Ranking eight arrangements of BeH₃⁵⁺ at R = 1.25 bohr

Two electrons (three for doublets and quartets) move in the continuum around fixed charges Z = 4, 1, 1 and 1. In atomic units Ĥ is the sum of h = −∇²/2 − ΣZ/r for each electron and the Coulomb energies among the electrons and among the centres. With R = 1.25, the shapes are:
(a) Be, H(2) and H(3) form an equilateral triangle, at a distance R from H(1) at its centre (C2v, in the yz plane)
(b) H(1), H(2) and H(3) form an equilateral triangle, at a distance R from Be at its centre (D3h)
(c) Be, H(1), H(2) and H(3) go round a square of side R (C2v, in the yz plane)
(d) Be, H(1), H(2) and H(3) form a regular tetrahedron of edge R (C3v)
(e) H(1), Be, H(2) and H(3) go round a rhombus of side R, whose angle at H(1) is 60° (C2v, in the yz plane)
(f) Be, H(1), H(2) and H(3) go round a rhombus of side R, whose angle at Be is 60° (C2v, in the yz plane)
(g) H(1), Be, H(2) and H(3) go round a rhombus of side R, whose angle at H(1) is 75° (C2v, in the yz plane)
(h) Be, H(1), H(2) and H(3) go round a rhombus of side R, whose angle at Be is 75° (C2v, in the yz plane)
How are their lowest singlets, triplets, doublets and quartets ordered?

Bounds are rounded outwards (lower ones down, upper ones up). Widths come from the printed bounds.

Each shape's own Coulomb energy, and certified bounds on its lowest one-electron levels, are:

shape | centres' energy | lower bounds on the levels of h
(a) | 2·1/1.25 + 4/1.25 + 1/2.165 + 2·4/2.165 ≈ 8.957 | 1a₁ −9.736, 2a₁ −4.691, 1b₂ −3.715
(b) | 3·4/1.25 + 3·1/2.165 ≈ 10.986 | 1a₁′ −10.402, 1e′ −4.432, 2a₁′ −4.189
(c) | 2·1/1.25 + 2·4/1.25 + 1/1.768 + 4/1.768 ≈ 10.828 | 1a₁ −10.182, 2a₁ −4.954, 1b₂ −4.364
(d) | 3·1/1.25 + 3·4/1.25 = 12 | 1a₁ −10.424, 2a₁ −5.294, 1e −4.344
(e) | 2·1/1.25 + 3·4/1.25 + 1/2.165 ≈ 11.662 | 1a₁ −10.418, 2a₁ −5.024, 1b₂ −4.591
(f) | 3·1/1.25 + 2·4/1.25 + 4/2.165 ≈ 10.648 | 1a₁ −10.084, 2a₁ −5.068, 1b₂ −4.139
(g) | 2·1/1.25 + 2·4/1.25 + 4/1.522 + 1/1.983 ≈ 11.132 | 1a₁ −10.274, 2a₁ −4.970, 1b₂ −4.476
(h) | 2·1/1.25 + 2·4/1.25 + 1/1.522 + 4/1.983 ≈ 10.674 | 1a₁ −10.128, 2a₁ −4.988, 1b₂ −4.254

The electrons' repulsion is positive, so filling those levels gives a lower bound, called bare. Bazley's bound restores part of the repulsion, by the Cauchy–Schwarz inequality 1/r₁₂ ≥ (Q r₁₂ Q)⁻¹ on a set Q of orbital pairs. Correlated Gaussians give the upper bound. If that lies below Bazley's bound ρ on the next level of the same symmetry (or a later one, if several are treated together), their residual, weighted by the inverse kinetic energy, gives a third lower bound (Temple and Lehmann). The lowest singlet has no node and so is totally symmetric, while for other spins the lower bounds are taken over every symmetry and Gaussians are tried in the likeliest. The leading configurations' weights are uncertified. Energies below include the centres' own, unrounded. Each enclosure's width is divided by the difference between the table's highest and lowest upper bounds, and braces group overlapping enclosures.

singlet | lowest found | bare | Bazley | best enclosure | width
(a) | ¹A₁ (1a₁)² 98% | −10.516 | −8.395 | [−8.1778612, −8.1778375] | 0.0014%
(b) | ¹A₁′ (1a₁′)² 98% | −9.819 | −7.674 | [−7.47312933, −7.47312200] | 0.00044%
(c) | ¹A₁ (1a₁)² 98% | −9.536 | −7.423 | [−7.2007706, −7.2007339] | 0.0022%
(d) | ¹A₁ (1a₁)² 98% | −8.848 | −6.735 | [−6.5237422, −6.5237153] | 0.0016%
(e) | ¹A₁ (1a₁)² 98% | −9.175 | −7.046 | [−6.8385635, −6.8385195] | 0.0027%
(f) | ¹A₁ (1a₁)² 98% | −9.521 | −7.397 | [−7.1838405, −7.1838087] | 0.0019%
(g) | ¹A₁ (1a₁)² 98% | −9.416 | −7.289 | [−7.0783188, −7.0782803] | 0.0023%
(h) | ¹A₁ (1a₁)² 98% | −9.583 | −7.456 | [−7.2363322, −7.2363028] | 0.0018%

So (a) < (b) < (h) < (c) < (f) < (g) < (e) < (d), with (a) the lowest of these by at least 0.70470817. Of 28 comparisons with the upper bounds, the bare bounds settle 0, Bazley's 22 and the best 28. Without the centres' energy the order is (d) < (e) < (b) < (g) < (c) < (h) < (f) < (a).

triplet | lowest found | bare | Bazley | best enclosure | width
(a) | ³A₁ 1a₁ 2a₁ 98% | −5.471 | −4.706 | [−4.690585, −4.690451] | 0.0072%
(b) | ³E′ 1a₁′ 1e′ 98% | −3.849 | −2.927 | [−2.912840, −2.912483] | 0.019%
(c) | ³A₁ 1a₁ 2a₁ 98% | −4.308 | −3.487 | [−3.473095, −3.472929] | 0.0089%
(d) | ³A₁ 1a₁ 2a₁ 99% | −3.718 | −2.839 | [−2.824319, −2.824073] | 0.013%
(e) | ³A₁ 1a₁ 2a₁ 98% | −3.781 | −2.903 | [−2.884949, −2.884764] | 0.0099%
(f) | ³A₁ 1a₁ 2a₁ 98% | −4.505 | −3.691 | [−3.674844, −3.674712] | 0.0071%
(g) | ³A₁ 1a₁ 2a₁ 98% | −4.112 | −3.272 | [−3.255377, −3.255162] | 0.012%
(h) | ³A₁ 1a₁ 2a₁ 98% | −4.443 | −3.627 | [−3.607149, −3.606997] | 0.0081%

So (a) < (f) < (h) < (c) < (g) < (b) < (e) < (d), with (a) the lowest of these by at least 1.015607. Of 28 comparisons with the upper bounds, the bare bounds settle 7, Bazley's 28 and the best 28. Without the centres' energy the order is (d) < (e) < (g) < (f) < (c) < (h) < (b) < (a).

doublet | lowest found | bare | Bazley | best enclosure | width
(f) | ²A₁ | −14.589 | −10.859 | [−10.62676, −10.61931] | 2.7%
(g) | ²A₁ | −14.386 | −10.589 | [−10.3558, −10.3439] | 4.3%
(h) | ²A₁ | −14.571 | −10.834 | [−10.59705, −10.58851] | 3.1%

No doublet was sought for (a), (b), (c), (d) or (e). For the others (f) < (h) < (g), with (f) the lowest of these by at least 0.02226. Of 3 comparisons with the upper bounds, the bare bounds settle 0, Bazley's 1 and the best 3. Without the centres' energy the order is (g) < {(f), (h)}.

quartet | lowest found | bare | Bazley | best enclosure | width
(f) | ⁴B₂ | −8.644 | −6.329 | [−6.3161, −6.2923] | 16%
(g) | ⁴B₂ | −8.588 | −6.243 | [−6.2162, −6.2003] | 11%
(h) | ⁴B₂ | −8.697 | −6.386 | [−6.3675, −6.3465] | 14%

No quartet was sought for (a), (b), (c), (d) or (e). For the others (h) < (f) < (g), with (h) the lowest of these by at least 0.0304. Of 3 comparisons with the upper bounds, the bare bounds settle 0, Bazley's 3 and the best 3. Without the centres' energy the order is (g) < (h) < (f).